Six particles with a Gaussian well: the lowest level of each permutation symmetry

Six particles of equal mass move in the three-dimensional continuum at zero total momentum, with H = Σpᵢ²/2m + Σv(rᵢⱼ) over 15 pairs and v(r) = −8 exp(−r²). Units are ħ = m = 1. Functions of their positions are sorted by Young diagrams, from the symmetric [6] to the antisymmetric [1,1,1,1,1,1]. Bound the bottom E of the spectrum for each diagram. Which orderings follow?

Bounds and ranges are rounded outwards (lower ends down, upper ends up). Gaps come from the printed numbers.

Pairs. At zero total momentum H is the sum over pairs of ap² + v with a = 2/6 (Hall–Post), so an even pair is above that operator's lowest even level, and an odd pair above its lowest odd one (0 if there is none). These are at least −3.757 and −1.453. On average, even pairs outnumber odd ones by the diagram's content, Σ(column − row).
Stars. H is also half the sum, over each choice of a central particle, of the others moving independently around it in ap² + v with a = 1/5 (Lévy-Leblond). They must fill its levels as if each column of the diagram were one kind of fermion. Let Fₙ be the sum of the lowest n states; labels such as 1p count the levels within a partial wave. A column of length n then contributes [(6 − n)Fₙ + nFₙ₋₁]/2. The lowest states are at or above −4.595 (1s), −2.618 (1p ×3) and −1.243 (2s).
diagram | content | even, odd pairs | pairs: E ≥
[6] | 15 | 15, 0 | −56.36
[5,1] | 9 | 12, 3 | −49.45
[4,2] | 5 | 10, 5 | −44.84
[4,1,1] | 3 | 9, 6 | −42.54
[3,3] | 3 | 9, 6 | −42.54
[3,2,1] | 0 | 7.5, 7.5 | −39.08
[3,1,1,1] | −3 | 6, 9 | −35.62
[2,2,2] | −3 | 6, 9 | −35.62
[2,2,1,1] | −5 | 5, 10 | −33.32
[2,1,1,1,1] | −9 | 3, 12 | −28.71
[1,1,1,1,1,1] | −15 | 0, 15 | −21.80
Stars beat pairs for none of these; for [1,1,1,1,1,1] they give 3 F₅ ≥ −41.08.

Upper bounds come from one determinant for each column, a product that has exactly that symmetry because the columns fill nested sets of oscillator orbitals, the lowest being exp(−r²/2s), filled in the order x, y, z, xx, xy, xz, yy, …. With Q quanta, their internal kinetic energy is (Q + 7.5)/2s, and their potential energy is a sum of Talmi integrals Iₖ, the means of v in the densities r²ᵏ exp(−r²/2s). As v is concave in r², any tangent α + λr² lies above it, and that solvable problem bounds E from the same side (envelope theory). The gap to the best lower bound is relative to the size of the lower bound.
diagram | Q | ⟨V⟩ | s | E ≤ | envelope: E ≤ | gap
[6] | 0 | 15I₀ | 0.139 | −56.08 | −52.48 | 0.50%
[5,1] | 1 | 12I₀ + 3I₁ | 0.145 | −48.90 | −44.45 | 1.1%
[4,2] | 2 | (39/4)I₀ + (9/2)I₁ + (3/4)I₂ | 0.153 | −42.04 | −36.68 | 6.2%
[4,1,1] | 2 | 9I₀ + 6I₁ | 0.152 | −41.82 | −36.68 | 1.7%
[3,3] | 3 | (33/4)I₀ + (9/2)I₁ + (9/4)I₂ | 0.161 | −35.50 | −29.17 | 17%
[3,2,1] | 3 | 7I₀ + 7I₁ + I₂ | 0.159 | −35.11 | −29.17 | 10%
[3,1,1,1] | 3 | 6I₀ + 9I₁ | 0.158 | −34.80 | −29.17 | 2.3%
[2,2,2] | 4 | 5I₀ + 8I₁ + 2I₂ | 0.167 | −28.50 | −21.95 | 20%
[2,2,1,1] | 4 | (17/4)I₀ + (19/2)I₁ + (5/4)I₂ | 0.166 | −28.25 | −21.95 | 15%
[2,1,1,1,1] | 5 | (23/8)I₀ + (95/8)I₁ − (19/8)I₂ + (21/8)I₃ | 0.178 | −22.61 | −15.02 | 21%
[1,1,1,1,1,1] | 7 | (29/2)I₁ − 5I₂ + (11/2)I₃ | 0.202 | −11.13 | −2.14 | 49%

What follows. The bounds order 43 of the 55 pairs of diagrams, through chains of these steps: [6] is below [5,1]; [5,1] is below [4,2], [4,1,1] and [3,3]; [4,2] and [4,1,1] are below [3,2,1], [3,1,1,1] and [2,2,2]; [3,3], [3,2,1] and [3,1,1,1] are below [2,2,1,1] and [2,1,1,1,1]; [2,2,2], [2,2,1,1] and [2,1,1,1,1] are below [1,1,1,1,1,1]. The step from [6] to [5,1] costs between 6.63 and 7.46.